Making a bootstrap see the offset charge of a loop of three Josephson junctions

Superconducting islands 1 and 2 and the ground, 0, are joined by the junctions 1–0, 1–2 (flux phase π) and 2–0. A junction of the default area, 1, has capacitance C and Josephson energy 2, in units of e²/2C. A further capacitance C joins 2–0. H = 4(n − g)ᵀc⁻¹(n − g) + V, where c is the capacitance matrix in units of C, nⱼ = −i ∂/∂φⱼ counts Cooper pairs, with no cut-off, the offset charges are g = (0.5, 0.25), and
  V = −2 cos φ₁ − 2 cos φ₂ + 2 cos(φ₁ − φ₂).
Bound the ground energy E₀.

Bounds, including those on the charging energy, ε and the shift, are rounded outwards (lower ones down, upper ones up). Gaps and percentages come from the printed numbers.

Here c = [2, −1; −1, 3], so the charging energy at g = 0 is 2.4n₁² + 1.6n₁n₂ + 1.6n₂². With the offsets it is 2.4n₁² + 1.6n₁n₂ + 1.6n₂² − 2.8n₁ − 1.6n₂ + 0.9. With uⱼ = exp(iφⱼ), n − g has the same commutators as n, so squares alone can't prove more than the ground energy at g = 0. But charges are integers, which makes each of these products P nonnegative:
  n₁(n₁ − 1), n₂(n₂ − 1), (n₁ + n₂)(n₁ + n₂ − 1), (n₁ − n₂)(n₁ − n₂ − 1)

Subtracting
  1.1n₁(n₁ − 1)
leaves the charging energy 1.3n₁² + 1.6n₁n₂ + 1.6n₂² − 1.7n₁ − 1.6n₂ + 0.9, which is at least 0.275 for all real n. Its offset can only raise the energy, so E₀ ≥ 0.275 + min ε, where ε is the local energy of any exp F under 1.3n₁² + 1.6n₁n₂ + 1.6n₂² + V. Take
  F = 0.64 cos φ₁ + 0.62 cos φ₂ − 0.64 cos(φ₁ − φ₂)
  ∂₁F = −0.64 sin φ₁ + 0.64 sin(φ₁ − φ₂)
  ∂₂F = −0.62 sin φ₂ − 0.64 sin(φ₁ − φ₂)
  ε = −0.84 − 0.85056 cos φ₁ − 0.8032 cos φ₂ + 0.26624 cos 2φ₁ + 0.31744 cos(φ₁ + φ₂) + 0.85056 cos(φ₁ − φ₂) + 0.30752 cos 2φ₂ − 0.2048 cos(2φ₁ − φ₂) − 0.31744 cos(φ₁ − 2φ₂) + 0.26624 cos(2φ₁ − 2φ₂)
A sum of squares proves ε ≥ −1.71, so E₀ ≥ −1.435. On the charge states (0, 0), (0, 1), (1, −1), (1, 0), (1, 1),
  H = [0.9, −1, 1, −1, 0; −1, 0.9, 0, 1, −1; 1, 0, 2.1, −1, 0; −1, 1, −1, 0.5, −1; 0, −1, 0, −1, 2.1],
and the vector (0.29, −0.29, 0.26, 1, 0.26) gives E₀ ≤ −0.60.

Level L imposes ⟨O†O⟩ ≥ 0 on products of up to L of V's exponentials, or up to L − 1 and one charge, and ⟨O†PO⟩ ≥ 0 on products of up to L − 1. The duals are checked exactly. The gap is the distance to the best upper bound, relative to the shift E₀(g) − E₀(0) ≈ 0.337.

L | free moments | lower bound without P | with P | gap | seconds
1 | 20 | −1.63 | −1.55 | 1.8 | 0.03
2 | 98 | −1.2792 | −1.0134 | 0.25 | 0.4
3 | 248 | −1.267 | −0.955 | 0.080 | 9

A trial state with all |nⱼ| ≤ 15 gives E₀ ≤ −0.928. At g = 0, the last bound without P and a similar trial state put E₀(0) in [−1.267, −1.265], so the shift lies in [0.310, 0.339]. At level 2 the heaviest term with P is about 0.91 O†PO, with P = n₁(n₁ − 1) and O ≈ 1 − 0.1u₁ + 0.2u₂ + 0.2u₂⁻¹ − 0.1u₁⁻¹ + 0.1u₁u₂⁻¹ + 0.1u₁⁻¹u₂, rounded to tenths and without any smaller terms.

kept at level 2 (selected cases) | lower bound | part of the full gain
no P | −1.2792 | 0%
only ⟨P⟩ ≥ 0 | −1.2052 | 27.8%
only single islands' P | −1.0425 | 89.1%
only P = n₁(n₁ − 1) | −1.0625 | 81.5%
only P = n₂(n₂ − 1) | −1.2414 | 14.2%
only P = (n₁ + n₂)(n₁ + n₂ − 1) | −1.2414 | 14.2%
everything | −1.0134 | 100%

The last optimum without P has ⟨n⟩ = g, and its least ⟨P⟩ is ⟨n₁(n₁ − 1)⟩ = −0.13, which no integer charge allows.

As the first offset varies, with the products P shifted to follow it:

g₁ | E₀, from level 2 and a trial state
0 | [−1.236, −1.210]
0.2 | [−1.140, −1.105]
0.4 | [−1.00, −0.88]
0.6 | [−1.081, −1.037]
0.8 | [−1.213, −1.184]